Adsorbed layer on the square lattice, with V₁, V₂, V₃ and W

The infinite square lattice consists of the integer points (x, y), with metric R² = x² + y². Each site has an occupation n = 0 or 1, and H = Σ V nᵢnⱼ + Σ W nᵢnⱼnₖ, counting each pair once, with couplings labelled by symmetry class. The particles model adatoms on the hollow sites of an fcc(100) face, ignoring any lower symmetry of the substrate. W acts on every image of the right triangle (0,0), (1,0), (0,1) (4 per site).

class | R² | example | pairs per site
1 | 1 | (0,0) to (1,0) | 2
2 | 2 | (0,0) to (1,1) | 2
3 | 4 | (0,0) to (2,0) | 2

Bound the least energy per site E₀ at each coverage θ from 0 to 1, for (V₁, V₂, V₃, W) = (5, −2, 3, 3), (8, 4, 2, 1), (5, 1, 2, −1), (6, 3, 4, 1) and (10, 9, 8, −3).

With spatial averages θ = ⟨n⟩, P = ⟨nᵢnⱼ⟩ and T = ⟨nᵢnⱼnₖ⟩, the energy per site is E = 2V₁P₁ + 2V₂P₂ + 2V₃P₃ + 4WT. An inequality that holds in every state of a small cluster can be averaged over all the cluster's symmetry images. That makes it a linear constraint on these moments in any configuration, periodic or not. Below, a, b, c, … are the values on a cluster's sites, in order, and brackets give the classes of their pairs. Coexisting domains of two structures attain the chord between their points (θ, E). Kanamori's method proves a chord to be E₀ by writing E minus the chord as a sum of nonnegative terms.

For (5, −2, 3, 3), E = 10P₁ − 4P₂ + 6P₃ + 12T. A search of periodic cells suggests these structures, with moments (θ, P₁, P₂, P₃, T):
I: the empty lattice; (0, 0, 0, 0, 0); E = 0
II: particles only where x − y ≡ 0 mod 3 (3-site cell); (1/3, 0, 1/6, 0, 0); E = −2/3
III: particles only where x + y ≡ 0 mod 2 (2-site √2×√2 cell); (1/2, 0, 1/2, 1/2, 0); E = 1
IV: vacancies only where x − y ≡ 0 mod 3 (3-site cell); (2/3, 1/3, 1/2, 1/3, 1/6); E = 16/3
V: vacancies only where 2x − y ≡ 0 mod 5 (5-site √5×√5 cell); (4/5, 3/5, 3/5, 3/5, 2/5); E = 12
VI: the full lattice; (1, 1, 1, 1, 1); E = 24

On the 4-site cluster a (−1,0), b (0,0), c (1,0), d (0,1) [bd in class 1; ad, cd in 2; ac in 3; abd, bcd in T], L₁ = ⟨abc + ac(1−b)(1−d) + d(1−a)(1−b)(1−c)⟩ = θ − P₁ − 2P₂ + P₃ + 2T ≥ 0.
Chord I–II is exact, as E + 2θ = 2L₁ + 12P₁ + 4P₃ + 8T ≥ 0.
On the straight row a (0,0), b (1,0), c (2,0) [ab, bc in 1; ac in 3], the integer N = a+b+c has ⟨N⟩ = 3θ and ⟨N²⟩ = 3θ + 4P₁ + 2P₃, so (N−1)(N−2) ≥ 0 gives L₂ = 1 − 3θ + 2P₁ + P₃ ≥ 0.
Chord II–III is exact, as E − (10θ − 4) = 2L₁ + 4L₂ + 4P₁ + 8T ≥ 0.
On the square a (0,0), b (1,0), c (0,1), d (1,1) [ab, ac, bd, cd in 1; ad, bc in 2], N = a+b+c+d has ⟨N⟩ = 4θ and ⟨N²⟩ = 4θ + 8P₁ + 4P₂, so (N−2)(N−3) ≥ 0 gives L₃ = 3 − 8θ + 4P₁ + 2P₂ ≥ 0.
Chord III–IV is exact, as E − (26θ − 12) = 6L₁ + 4L₃ ≥ 0.
On (0,0), (2,0) [in class 3], L₄ = ⟨(1−a)(1−b)⟩ = 1 − 2θ + P₃ ≥ 0.
On (0,0), (1,0) [in class 1], L₅ = ⟨(1−a)(1−b)⟩ = 1 − 2θ + P₁ ≥ 0.
On (0,0), (1,0), (0,1) [ab, ac in 1; bc in 2; abc in T], ⟨b(1−a)(1−c) + c(1−a)(1−b)⟩ = 2θ − 2P₁ − 2P₂ + 2T, so L₆ = θ − P₁ − P₂ + T ≥ 0.
On the centred square a (0,−1), b (−1,0), c (0,0), d (1,0), e (0,1) [ac, bc, cd, ce in 1; ab, ad, be, de in 2; ae, bd in 3], N = a+b+c+d+e has ⟨N⟩ = 5θ and ⟨N²⟩ = 5θ + 8P₁ + 8P₂ + 4P₃, so (N−3)(N−4) ≥ 0 gives L₇ = 6 − 15θ + 4P₁ + 4P₂ + 2P₃ ≥ 0.
Chord IV–V is exact, as E − (50θ − 28) = 2L₄ + 14L₅ + 12L₆ + 2L₇ ≥ 0.
On (0,0), (1,1) [in class 2], L₈ = ⟨(1−a)(1−b)⟩ = 1 − 2θ + P₂ ≥ 0.
Chord V–VI is exact, as E − (60θ − 36) = 6L₄ + 22L₅ + 12L₆ + 8L₈ ≥ 0.

So at chemical potential μ the ground state has θ = 1/3 for −2 < μ < 10, θ = 1/2 for 10 < μ < 26, θ = 2/3 for 26 < μ < 50 and θ = 4/5 for 50 < μ < 60. A linear program at fixed θ also bounds E₀, starting from the range that the one-site moment leaves each term alone (Fréchet's inequalities). The table gives its bound at the θ of II, III, IV and V as larger clusters are admitted, and the worst gap there, relative to the 32/9 by which IV beats a random arrangement with the same θ, which has E = 80/9.

θ | 1/3 | 1/2 | 2/3 | 4/5 | gap
each term alone (Fréchet) | −4/3 | −2 | 8/3 | 56/5 | 84%
plus L on ≤ 3 sites | −4/3 | 1 | 4 | 12 | 38%
plus L on ≤ 4 sites | −2/3 | 1 | 16/3 | 12 | 0
plus L on ≤ 5 sites | −2/3 | 1 | 16/3 | 12 | 0

For (8, 4, 2, 1), E = 16P₁ + 8P₂ + 4P₃ + 4T. The candidates are:
I: θ = 0, E = 0
VII: particles only where 2x − y ≡ 0 mod 5 (5-site √5×√5 cell); (1/5, 0, 0, 0, 0); E = 0
II: θ = 1/3, E = 4/3
VIII: particles only where 2x + y ≡ 0, 1 mod 4 (4-site cell); (1/2, 1/8, 1/4, 1/4, 0); E = 5
IV: θ = 2/3, E = 34/3
IX: vacancies only where 2x + y ≡ 0 mod 4 (4-site cell); (3/4, 1/2, 1/2, 5/8, 1/4); E = 31/2
V: θ = 4/5, E = 92/5
VI: θ = 1, E = 32

Chord I–VII is exact, as E = 16P₁ + 8P₂ + 4P₃ + 4T ≥ 0.
On the sites of L₇, N = a+b+c+d+e has ⟨N⟩ = 5θ and ⟨N²⟩ = 5θ + 8P₁ + 8P₂ + 4P₃, so (N−1)(N−2) ≥ 0 gives L₉ = 1 − 5θ + 4P₁ + 4P₂ + 2P₃ ≥ 0.
Chord VII–II is exact, as E − (10θ − 2) = 2L₉ + 8P₁ + 4T ≥ 0.
On the sites of L₇, N = a+b+2c+d+e has ⟨N⟩ = 6θ and ⟨N²⟩ = 8θ + 16P₁ + 8P₂ + 4P₃, so (N−2)(N−3) ≥ 0 gives L₁₀ = 3 − 11θ + 8P₁ + 4P₂ + 2P₃ ≥ 0.
Chord II–VIII is exact, as E − (22θ − 6) = 2L₁₀ + 4T ≥ 0.
On the square a (0,0), b (1,0), c (0,1), d (1,1), add these lines, whose means follow the arrows:
  a + b + c + d → 4θ
  −2(ab + ac + bd + cd) → −8P₁
  −2(ad + bc) → −4P₂
  3(abc + abd + acd + bcd) → 12T
Over 2⁴ states the least sum is 0, so L₁₁ = θ − 2P₁ − P₂ + 3T ≥ 0.
On the sites of L₇, N = a+b+2c+d+e has ⟨N⟩ = 6θ and ⟨N²⟩ = 8θ + 16P₁ + 8P₂ + 4P₃, so (N−3)(N−4) ≥ 0 gives L₁₂ = 6 − 17θ + 8P₁ + 4P₂ + 2P₃ ≥ 0.
Chord VIII–IV is exact, as E − (38θ − 14) = (2/3)L₃ + (4/3)L₁₁ + 2L₁₂ ≥ 0.
Chord IV–IX is exact, as E − (50θ − 22) = (2/3)L₃ + 8L₅ + 2L₇ + (4/3)L₁₁ ≥ 0.
Chord IX–V is exact, as E − (58θ − 28) = 12L₅ + 4L₆ + 2L₇ + 4L₈ ≥ 0.
Chord V–VI is exact, as E − (68θ − 36) = 4L₄ + 20L₅ + 4L₆ + 12L₈ ≥ 0.
So θ = 1/5 for 0 < μ < 10, θ = 1/3 for 10 < μ < 22, θ = 1/2 for 22 < μ < 38, θ = 2/3 for 38 < μ < 50, θ = 3/4 for 50 < μ < 58 and θ = 4/5 for 58 < μ < 68.

For (5, 1, 2, −1), E = 10P₁ + 2P₂ + 4P₃ − 4T. The candidates are:
I: θ = 0, E = 0
VII: θ = 1/5, E = 0
II: θ = 1/3, E = 1/3
X: particles only where x − y ≡ 0, 1 mod 4 (4-site cell); (1/2, 1/4, 1/4, 0, 1/8); E = 5/2
XI: vacancies only where 6x − y ≡ 0, 1, 4, 5, 8, 11 mod 14 (14-site cell); (4/7, 2/7, 9/28, 1/7, 1/7); E = 7/2
IV: θ = 2/3, E = 5
VI: θ = 1, E = 12

On (0,0), (1,0), (0,1) [ab, ac in class 1; abc in T], ⟨ab(1−c) + ac(1−b)⟩ = 2P₁ − 2T, so L₁₃ = P₁ − T ≥ 0.
Chord I–VII is exact, as E = 4L₁₃ + 6P₁ + 2P₂ + 4P₃ ≥ 0.
Chord VII–II is exact, as E − ((5/2)θ − 1/2) = (1/2)L₉ + 4L₁₃ + 4P₁ + 3P₃ ≥ 0.
On a (−1,0), b (0,0), c (1,0), d (0,1) [ab, bc, bd in 1; ad, cd in 2; ac in 3; abd, bcd in T], L₁₄ = ⟨abc + acd(1−b) + (1−a)(1−b)(1−c)(1−d)⟩ = 1 − 4θ + 3P₁ + 2P₂ + P₃ − 2T ≥ 0.
On a (−1,0), b (0,0), c (1,0), d (0,1) [ab, bc, bd in 1; ac in 3; abd, bcd in T], L₁₅ = ⟨abc(1−d) + d(1−a)(1−c) + (1−a)(1−b)(1−c)(1−d)⟩ = 1 − 3θ + 3P₁ + P₃ − 2T ≥ 0.
Chord II–X is exact, as E − (13θ − 4) = 2L₂ + L₁₄ + L₁₅ ≥ 0.
On the sites of L₇, N = a+b+c+d+e has ⟨N⟩ = 5θ and ⟨N²⟩ = 5θ + 8P₁ + 8P₂ + 4P₃, so (N−2)(N−3) ≥ 0 gives L₁₆ = 3 − 10θ + 4P₁ + 4P₂ + 2P₃ ≥ 0.
Chord X–XI is exact, as E − (14θ − 9/2) = L₂ + 2L₁₅ + (1/2)L₁₆ ≥ 0.
On a (0,0), b (1,0), c (2,0), d (0,1), e (1,1), f (2,1), g (1,2), add:
  g − 3(a + b + c + d + e + f) → −17θ
  ab + ad + bc + be + cf + de + ef → 7P₁
  ae + bd + bf + ce → 4P₂
  2ac + df → 3P₃
  af + cd − (ag + cg) → 0, in a further class 4, with R² = 5
Over 2⁷ states the least sum is −6, so L₁₇ = 6 − 17θ + 7P₁ + 4P₂ + 3P₃ ≥ 0.
Chord XI–IV is exact, as E − ((63/4)θ − 11/2) = (1/4)L₂ + (1/4)L₄ + 2L₁₅ + (1/2)L₁₇ ≥ 0.
On the sites of L₆, L₁₈ = ⟨(1−a)(1−b)(1−c)⟩ = 1 − 3θ + 2P₁ + P₂ − T ≥ 0.
Chord IV–VI is exact, as E − (21θ − 9) = 3L₄ + 3L₅ + L₁₅ + 2L₁₈ ≥ 0.
So θ = 1/5 for 0 < μ < 5/2, θ = 1/3 for 5/2 < μ < 13, θ = 1/2 for 13 < μ < 14, θ = 4/7 for 14 < μ < 63/4 and θ = 2/3 for 63/4 < μ < 21.

For (6, 3, 4, 1), E = 12P₁ + 6P₂ + 8P₃ + 4T. The candidates are:
I: θ = 0, E = 0
VII: θ = 1/5, E = 0
II: θ = 1/3, E = 1
XII: particles only where 6x − y ≡ 0, 1, 4, 5, 8, 11 mod 14 (14-site cell); (3/7, 1/7, 5/28, 0, 1/28); E = 41/14
XI: θ = 4/7, E = 99/14
IV: θ = 2/3, E = 31/3
V: θ = 4/5, E = 86/5
VI: θ = 1, E = 30

Chord I–VII is exact, as E = 12P₁ + 6P₂ + 8P₃ + 4T ≥ 0.
Chord VII–II is exact, as E − ((15/2)θ − 3/2) = (3/2)L₉ + 6P₁ + 5P₃ + 4T ≥ 0.
On the sites of L₁₇, add:
  g − (a + c + d + f) → −3θ
  ad + cf − be → P₁
  2ac + df → 3P₃
  af + cd − (ag + cg) → 0, in class 4
  abe + bce + bde + bef → 4T
Over 2⁷ states the least sum is −1, so L₁₉ = 1 − 3θ + P₁ + 3P₃ + 4T ≥ 0.
On the sites of L₁₇, add:
  g − 2(a + b + c + d + e + f) → −11θ
  ab + ad + bc + be + cf + de + ef → 7P₁
  ae + bd + bf + ce → 4P₂
  2ac + df → 3P₃
  af + cd − (ag + cg) → 0, in class 4
Over 2⁷ states the least sum is −3, so L₂₀ = 3 − 11θ + 7P₁ + 4P₂ + 3P₃ ≥ 0.
Chord II–XII is exact, as E − ((81/4)θ − 23/4) = (1/4)L₂ + L₁₉ + (3/2)L₂₀ + (1/4)P₃ ≥ 0.
On the centred square a (0,−1), b (−1,0), c (0,0), d (1,0), e (0,1), add:
  −(a + b + c + d + e) → −5θ
  ae + bd → 2P₃
  abc + acd + bce + cde → 4T
Over 2⁵ states the least sum is −2, so L₂₁ = 2 − 5θ + 2P₃ + 4T ≥ 0.
Chord XII–XI is exact, as E − (29θ − 19/2) = 3L₂ + (3/2)L₁₆ + L₂₁ ≥ 0.
Chord XI–IV is exact, as E − ((137/4)θ − 25/2) = (3/4)L₂ + (3/4)L₄ + (3/2)L₁₇ + L₂₁ ≥ 0.
Chord IV–V is exact, as E − ((103/2)θ − 24) = 3L₄ + 6L₅ + 4L₆ + (5/2)L₇ ≥ 0.
Chord V–VI is exact, as E − (64θ − 34) = 8L₄ + 16L₅ + 4L₆ + 10L₈ ≥ 0.
So θ = 1/5 for 0 < μ < 15/2, θ = 1/3 for 15/2 < μ < 81/4, θ = 3/7 for 81/4 < μ < 29, θ = 4/7 for 29 < μ < 137/4, θ = 2/3 for 137/4 < μ < 103/2 and θ = 4/5 for 103/2 < μ < 64.

For (10, 9, 8, −3), E = 20P₁ + 18P₂ + 16P₃ − 12T. The candidates are:
I: θ = 0, E = 0
VII: θ = 1/5, E = 0
II: θ = 1/3, E = 3
XII: θ = 3/7, E = 79/14
X: θ = 1/2, E = 8
XI: θ = 4/7, E = 169/14
XIII: vacancies only where 2x − y ≡ 0, 1 mod 6 (6-site cell); (2/3, 5/12, 5/12, 1/3, 1/4); E = 109/6
XIV: vacancies only at (0,0), (1,2), with periods (2,2), (2,−2) (8-site 2√2×2√2 cell); (3/4, 9/16, 1/2, 1/2, 3/8); E = 95/4
VI: θ = 1, E = 42

Chord I–VII is exact, as E = 12L₁₃ + 8P₁ + 18P₂ + 16P₃ ≥ 0.
On the sites of L₂₁, add:
  −(a + b + c + d + e) → −5θ
  ac + bc + cd + ce → 4P₁
  ab + ad + be + de → 4P₂
  ae + bd → 2P₃
  −(abc + acd + bce + cde) → −4T
Over 2⁵ states the least sum is −1, so L₂₂ = 1 − 5θ + 4P₁ + 4P₂ + 2P₃ − 4T ≥ 0.
Chord VII–II is exact, as E − ((45/2)θ − 9/2) = 2L₉ + 2L₁₃ + (5/2)L₂₂ + 7P₃ ≥ 0.
Chord II–XII is exact, as E − ((111/4)θ − 25/4) = (1/4)L₂ + (3/2)L₁₉ + (9/2)L₂₂ + (9/4)P₃ ≥ 0.
Chord XII–X is exact, as E − (33θ − 17/2) = L₂ + (3/2)L₂₁ + (9/2)L₂₂ + 3P₃ ≥ 0.
On the square a (0,−1), b (−1,0), c (1,0), d (0,1) [ab, ac, bd, cd in 2; ad, bc in 3], N = a+b+c+d has ⟨N⟩ = 4θ and ⟨N²⟩ = 4θ + 8P₂ + 4P₃, so (N−2)(N−3) ≥ 0 gives L₂₃ = 3 − 8θ + 4P₂ + 2P₃ ≥ 0.
Chord X–XI is exact, as E − (57θ − 41/2) = L₂ + 6L₁₅ + (9/2)L₂₃ ≥ 0.
On a (0,0), b (1,0), c (2,0), d (0,1), e (1,1), f (2,1), g (0,2), k (1,2), l (2,2), add:
  −3(a + b + c + d + f + g + k + l) − 6e → −30θ
  3(be + de + ef + ek) + ab + ad + bc + cf + dg + fl + gk + kl → 20P₁
  ae + bd + bf + ce + dk + eg + el + fk → 8P₂
  ac + ag + cl + gl → 4P₃
  −(abe + ade + bce + bde + bef + cef + deg + dek + efk + efl + egk + ekl) → −12T
Over 2⁹ states the least sum is −10, so L₂₄ = 5 − 15θ + 10P₁ + 4P₂ + 2P₃ − 6T ≥ 0.
Chord XI–XIII is exact, as E − (64θ − 49/2) = 7L₄ + (5/2)L₂₃ + 2L₂₄ ≥ 0.
On the sites of L₂₁, add:
  −c − 2(a + b + d + e) → −9θ
  ac + bc + cd + ce → 4P₁
  ab + ad + be + de → 4P₂
  ae + bd → 2P₃
  −(abc + acd + bce + cde) → −4T
Over 2⁵ states the least sum is −3, so L₂₅ = 3 − 9θ + 4P₁ + 4P₂ + 2P₃ − 4T ≥ 0.
Chord XIII–XIV is exact, as E − (67θ − 53/2) = 8L₄ + (3/2)L₇ + 2L₁₈ + (5/2)L₂₅ ≥ 0.
Chord XIV–VI is exact, as E − (73θ − 31) = 14L₄ + 6L₈ + 8L₁₈ + L₂₅ ≥ 0.
So θ = 1/5 for 0 < μ < 45/2, θ = 1/3 for 45/2 < μ < 111/4, θ = 3/7 for 111/4 < μ < 33, θ = 1/2 for 33 < μ < 57, θ = 4/7 for 57 < μ < 64, θ = 2/3 for 64 < μ < 67 and θ = 3/4 for 67 < μ < 73.

The searches whose results were kept took 2 s.